Building a superpotential for a Woods–Saxon well, one function at a time

In the continuum in three dimensions, H = −21∇² + V(r), in MeV and fm, with V(r) = −50/(1 + e^((r − 4)/0.8)). Bound the lowest level E with ℓ = 0 and with ℓ = 1 by factorizing H. Errors are relative to the binding energy.

Bounds are rounded outwards (lower ones down, upper ones up). Errors come from the printed numbers, unless stated otherwise.

For ℓ = 0 and any φ(r), let A = d/dr − 1/r + φ. On reduced radial functions H = 21A†A + L, where L = V + 21(φ′ + 2φ/r − φ²), so E ≥ inf L (Barta), as A†A ≥ 0. If the solution of Au = 0 has a finite norm and energy, it gives the upper bound ⟨L⟩. Maximizing inf L is a convex problem. Of 27 candidate terms, each step adds the one that does best and can be rounded and proved in interval arithmetic, with near ties going to the shorter formula. A few of the others, picked by rank, are compared with it, using unrounded and uncertified optima. The tables give each step's bounds, L at a few radii, and the time to round and prove the lower bound. Errors are measured from the middle of the node count's interval.

1. Alone, r/√(25 + r²) leaves an error of 6.2%. Using r/(25 + r²) instead would make it 1.4 times as large, and using r e^(−0.04r²) instead would make it 1.6 times as large. With φ = 1.3r/√(25 + r²), L = 81.9/√(25 + r²) − 50/(1 + e^(1.25r − 5)) − 35.49r²/(25 + r²) − 27.3r²/(25 + r²)^(3/2) ≥ −36.9, tightest at r ≈ 2.3. Here u = r exp(−1.3√(25 + r²)).
2. Adding r e^(−0.25r²) removes 23% of the error. That gain would be 47% as large with r/√(1 + r²), under 1% with 1/√r and under 1% with a constant. With φ = 1.31r/√(25 + r²) − 0.05r e^(−0.25r²), L = 82.53/√(25 + r²) − 50/(1 + e^(1.25r − 5)) − 36.0381r²/(25 + r²) − 27.51r²/(25 + r²)^(3/2) − 3.15e^(−0.25r²) + 0.525r²e^(−0.25r²) + 2.751r²e^(−0.25r²)/√(25 + r²) − 0.0525r²e^(−0.5r²) ≥ −36.4, tightest at r ≈ 0 and 2.2. Here u = r exp(−1.31√(25 + r²) − 0.1e^(−0.25r²)).
3. Adding r/√(1 + r²) removes 44% of the error. That gain would be 80% as large with r/(4 + r²), 43% with r e^(−0.04r²) and 9.4% with 1/r. With φ = 0.9r/√(25 + r²) − 0.27r e^(−0.25r²) + 0.4r/√(1 + r²), φ′ = 22.5/(25 + r²)^(3/2) + 0.135(r² − 2)e^(−0.25r²) + 0.4/(1 + r²)^(3/2) and L ≥ −35.66, tightest at r ≈ 2.8.

A validated node count gives −34.737 < E < −34.736.
step | lower | error | upper | error | L(0.4) | L(1.2) | L(2.1) | L(3.1) | L(5) | time
1 | −36.9 | 6.2% | −34.20 | 1.5% | −33.4 | −34.8 | −36.7 | −35.0 | −19.2 | 20 ms
2 | −36.4 | 4.8% | −34.14 | 1.7% | −36.1 | −35.9 | −36.3 | −34.4 | −19.4 | 40 ms
3 | −35.66 | 2.7% | −34.57 | 0.48% | −32.04 | −35.55 | −35.13 | −35.42 | −23.10 | 80 ms

Refitting without one term multiplies the final unrounded error by 1.5 (r/√(25 + r²)), 2.1 (r e^(−0.25r²)) and 1.7 (r/√(1 + r²)).

For ℓ = 1, L = V + 21(φ′ + 4φ/r − φ²).

1. Alone, r e^(−0.01r²) leaves an error of 8.4%. Using r/(100 + r²) instead would make it 1.4 times as large, and using r e^(−0.1r) instead would make it 1.4 times as large. With φ = 0.3r e^(−0.01r²), L = 31.5e^(−0.01r²) − 0.126r²e^(−0.01r²) − 1.89r²e^(−0.02r²) − 50/(1 + e^(1.25r − 5)) ≥ −25.4, tightest at r ≈ 2.9.
2. Adding r/√(4 + r²) removes 41% of the error. That gain would be 94% as large with r e^(−0.25r²). With φ = 0.378r e^(−0.01r²) − 0.277r/√(4 + r²), L = 39.69e^(−0.01r²) − 0.15876r²e^(−0.01r²) − 3.000564r²e^(−0.02r²) − 29.085/√(4 + r²) + 4.397652r²e^(−0.01r²)/√(4 + r²) − 1.611309r²/(4 + r²) − 50/(1 + e^(1.25r − 5)) + 5.817r²/(4 + r²)^(3/2) ≥ −24.6, tightest at r ≈ 0, 2.8 and 8.0.
3. Adding r e^(−0.5r) removes 27% of the error. That gain would be 60% as large with r/(100 + r²). With φ = 0.52r e^(−0.01r²) − 0.973r/√(4 + r²) + 0.28r e^(−0.5r), φ′ = 0.0104(50 − r²)e^(−0.01r²) − 3.892/(4 + r²)^(3/2) + 0.14(2 − r)e^(−0.5r) and L ≥ −24.28, tightest at r ≈ 2.7 and 7.5.

A validated node count gives −23.430 < E < −23.429.
step | lower | error | upper | error | L(0.9) | L(1.9) | L(2.8) | L(3.8) | L(6) | time
1 | −25.4 | 8.4% | u ∉ L² | – | −19.3 | −23.0 | −25.3 | −22.9 | −18.1 | 20 ms
2 | −24.6 | 5.0% | u ∉ L² | – | −23.6 | −23.7 | −24.6 | −22.4 | −20.4 | 40 ms
3 | −24.28 | 3.6% | u ∉ L² | – | −24.02 | −24.04 | −24.26 | −22.27 | −21.40 | 0.1 s

At step 3 the dual optimum (uncertified), the lowest-energy distribution that these terms can't rule out, puts probabilities 0.0335, 0.8501, 0.1100 and 0.0064 at r ≈ 1.16, 2.66, 7.46 and 28.4. Its ⟨r⟩ ≈ 3.30 and ⟨V⟩ ≈ −37.5 compare with the true 2.85 and −38.1.